An exciton in a dielectric quantum well

Both carriers lie in the midplane of a slab of width L = 2, with 4 times its surroundings' permittivity, so v = 1/r + 2Σ 0.6ⁿ/√(r² + 4n²) over n ≥ 1. In excitonic units the relative motion in the continuum plane has H = −½∇² + V, with V = −v. Enclose E, the lowest level with angular momentum m = 2.

Bounds are rounded outwards (lower ones down, upper ones up), and coefficients so as to lower each tangent and raise the parabola. Gaps and percentages come from the printed numbers.

On radial functions, with measure r dr, H = −½(d²/dr² + (1/r)d/dr) + 2/r² + V. Near 0, v ≈ 1/r + 0.9163, and far out v ≈ 4/r − 60/r³. Since V ≥ −4/r, the Coulomb level with no nodes, n = 5/2, gives E ≥ −4²/(2·2.5²) = −32/25. V is convex in 1/r, so it lies above its tangent at r = 3.2, −0.279 − 1.973/r. Hence E ≥ −0.279 − 1.973²/(2·2.5²) ≥ −0.591. V is concave in r², so it lies below the parabola −1.025 + 0.01634r² that touches at r = 4.1. Its frequency is ω = √0.03268, so E ≤ −1.025 + 3ω ≤ −0.482.

The positive function ψ = r² (r + 2.7)^(1.782) exp(−1.06r) has
  Hψ/ψ = V − 0.5618 + 1/r + 3.53892/(r + 2.7) − 0.696762/(r + 2.7)².
Interval arithmetic shows that this exceeds −0.567 everywhere, so by Barta's theorem E does too.
Some values, each from the unrounded v:
r | r·v | V | tangent | parabola | Hψ/ψ
0.1 | 1.09 | −10.9 | −20.0 | −1.02 | −0.302
0.4 | 1.36 | −3.40 | −5.21 | −1.02 | −0.396
0.9 | 1.77 | −1.97 | −2.47 | −1.01 | −0.490
2 | 2.43 | −1.22 | −1.27 | −0.960 | −0.557
3 | 2.81 | −0.936 | −0.937 | −0.878 | −0.565
4 | 3.06 | −0.765 | −0.772 | −0.764 | −0.564
6 | 3.37 | −0.561 | −0.608 | −0.437 | −0.559
9 | 3.61 | −0.401 | −0.498 | 0.299 | −0.554
20 | 3.88 | −0.194 | −0.378 | 5.51 | −0.551

Temple's E ≥ ⟨H⟩ − variance/(ρ − ⟨H⟩) needs a floor ρ under all but one level of m = 2. The tangent at r = 5, with n = 7/2, gives −0.1517 − 2.479²/(2·3.5²) ≥ −0.4026. That is used as ρ. The trial φ = r² (1 + 0.56r)exp(−0.96r) has Hφ = r² (0.8608 − 0.258048r)exp(−0.96r) + (V + 1/r)φ, so ⟨H⟩ ≈ 0.29709 − 0.85773 = −0.56064, the first term being kinetic, with variance 2.33e-4. Subtracting 2.33e-4/0.158 gives E ≥ −0.5622.

Lehmann's and Ritz's bounds from r² (1 + (α − 0.4)r)exp(−αr), with a geometric sequence of α chosen afresh in each row. The moments (uncertified) are Ritz's, and the variance is that of the mixture with the highest Temple bound. Gaps are relative to the binding at the best upper bound.
functions | first α | ratio | ⟨r⟩ | ⟨v⟩ | variance | lower | upper | gap/binding | seconds, given the α
1 | 0.96 | – | 3.81 | 0.858 | 2.3e-4 | −0.5622 | −0.5606 | 0.0029 | 0.008
2 | 1 | 1.5 | 3.78 | 0.859 | 4.7e-6 | −0.560915 | −0.560888 | 4.8e-5 | 0.009
3 | 0.88 | 1.2 | 3.78 | 0.858 | 4.2e-7 | −0.5608943 | −0.5608920 | 4.1e-6 | 0.01
5 | 0.7 | 1.2 | 3.78 | 0.858 | 1.7e-8 | −0.56089293 | −0.56089282 | 2.0e-7 | 0.01

So −0.56089293 ≤ E ≤ −0.56089282. Half of the variance comes from r < 1.2 with one function, and from r < 3.0 with 5. Relative to the binding energy, the earlier lower bounds fall short of the best upper one by 128% (Coulomb), 5.4% (tangent) and 1.1% (Barta).

Some low levels:
m, level | tangent | parabola | lower | upper
0, 1 | −2.915 | −1.351 | −2.89068 | −2.89067
1, 1 | −0.957 | −0.736 | −0.90027 | −0.90026
0, 2 | −0.957 | −0.482 | −0.84707 | −0.84706
2, 1 | −0.591 | −0.482 | −0.56090 | −0.56089
1, 2 | −0.591 | −0.339 | −0.50471 | −0.50470
0, 3 | −0.591 | −0.248 | −0.47633 | −0.47632
So 2p lies at least 0.0531 below 2s, with which 1/r makes it degenerate. The first two s levels' upper bounds give binding energies in the ratio 3.4, against 9 for 1/r.